Classical spins with Dzyaloshinskii–Moriya and off-diagonal terms on the square lattice, with J₁, D₁ and Γ₂

The infinite square lattice consists of the integer points (x, y), with metric R² = x² + y². Each site has a classical unit vector S in three dimensions, and each pair of class 1 has the energy J₁ S·S′ + D₁ n·(S×S′) and each pair of class 2 has the energy −Γ₂ n_αn_β(S_αS′_β + S_βS′_α). For the separation (x, y) from S to S′, n is the shortest integer vector along (x, y, 0), and α, β are the axes on which n is not zero.

class | R² | example | pairs per site
1 | 1 | (0,0) to (1,0) | 2
2 | 2 | (0,0) to (1,1) | 2

Bound the ground-state energy per site, E₀, for (J₁, D₁, Γ₂) = (−1, 5, 2), (1, −1, −1), (2, −6, −3) and (1, −1, −2).

Decimal bounds are rounded outwards (lower ones down, upper ones up). Gaps come from the printed bounds.

The Luttinger–Tisza method relaxes |S| = 1 on every site to ⟨|S|²⟩ = 1 on average. The energy is then a quadratic form in Fourier modes, so E₀ ≥ min λ(k), where λ is the lowest eigenvalue of Λ = ½ Σ M e^(ik·r), summed over the separations r, with M the matrix of a bond S·MS′. Here k·r = ux + vy. The nonzero upper entries are
Λ(x,x) = Λ(y,y) = Λ(z,z) = J₁(cos u + cos v)
Λ(x,y) = 2Γ₂ sin u sin v
Λ(x,z) = −D₁ i sin v
Λ(y,z) = D₁ i sin u

Symmetric points of the zone, with some exact eigenvalues, are:
k₁ = (0°, 0°): 2J₁ (×3)
k₂ = (180°, 0°): 0 (×3)
k₃ = (180°, 180°): −2J₁ (×3)

For (−1, 5, 2), the largest singular value of M is √26 in class 1 and 2 in class 2, so term by term E₀ ≥ −2·√26 − 2·2 ≥ −14.20.
In floating point, λ = −2, 0, 2 at the symmetric points. The least found is −9.5160, at k = (80.4°, 80.4°). A grid of N steps along each reciprocal period misses at most B(2π/N)²/8, where B sums bounds on Λ's second derivatives in those phases. With B = 20, the grids N = 8, 64, 8192 (refined only where needed, in interval arithmetic) have the least λ = −9.3485, −9.5112, −9.5160, and so prove E₀ ≥ −10.9, −9.536, −9.5161. The eigenvector there is elliptical, with axis ratio 0.76.
Coplanar spins, optimized in the 31-site cell with periods (1,1), (−15,16) (directions not listed), have energies per site, coupling by coupling, of (−0.29735, −6.83376, −2.26057) and E ≤ −9.3916. So −9.5161 ≤ E₀ ≤ −9.3916. Relative to the size of the upper bound, the gaps were 51% (terms) and 1.3% (Luttinger–Tisza).

For (1, −1, −1), the largest singular value of M is √2 in class 1 and 1 in class 2, so term by term E₀ ≥ −2·√2 − 2·1 ≥ −4.83.
Here λ = 2, 0, −2 at the symmetric points. The least found is −5/2, at k = (120°, 120°). With B = 8, the grids N = 8, 64, 8192 have the least λ = −2.4142, −2.4984, −5/2, and so prove E₀ ≥ −3.04, −2.5081, −2.5001. The eigenvector there is linearly polarized.
Coplanar spins at azimuth k·r on the site at r, with k = (180°, 135°), all at polar angle 90° (as whenever none is given), turning right-handedly about (0,1,0) and averaged over a common phase, have energies (−1.7071, −0.7071, 0) and E ≤ −2.4142. So −2.5001 ≤ E₀ ≤ −2.4142. The gaps were 100.1% (terms) and 3.6% (Luttinger–Tisza).

For (2, −6, −3), the largest singular value of M is √40 in class 1 and 3 in class 2, so term by term E₀ ≥ −2·√40 − 2·3 ≥ −18.65.
Here λ = 4, 0, −4 at the symmetric points. The least found is −8.3246, at k = (180°, 108.4°). With B = 28, the grids N = 8, 64, 8192 have the least λ = −8, −8.3222, −8.32455, and so prove E₀ ≥ −10.2, −8.356, −8.3246.
Coplanar spins with k = (180°, 108.4°), turning right-handedly about (0,1,0) and averaged over a common phase, have energies (−2.63130, −5.69326, 0) and E ≤ −8.3245. So −8.3246 ≤ E₀ ≤ −8.3245. The gaps were 124% (terms) and 0.0012% (Luttinger–Tisza, all from the grid and rounding).

For (1, −1, −2), the largest singular value of M is √2 in class 1 and 2 in class 2, so term by term E₀ ≥ −2·√2 − 2·2 ≥ −6.83.
Here λ = 2, 0, −2 at the symmetric points. The least found is −17/4, at k = (104.5°, 104.5°). With B = 12, the grids N = 8, 64, 8192 have the least λ = −4, −4.2435, −4.2500, and so prove E₀ ≥ −4.93, −4.2580, −4.2501. The eigenvector there is linearly polarized.
Noncoplanar spins, optimized in the 28-site cell with periods (4,0), (0,7) (directions not listed), have energies (−0.2225, −0.0002, −3.8996) and E ≤ −4.1223. So −4.2501 ≤ E₀ ≤ −4.1223. The gaps were 66% (terms) and 3.1% (Luttinger–Tisza).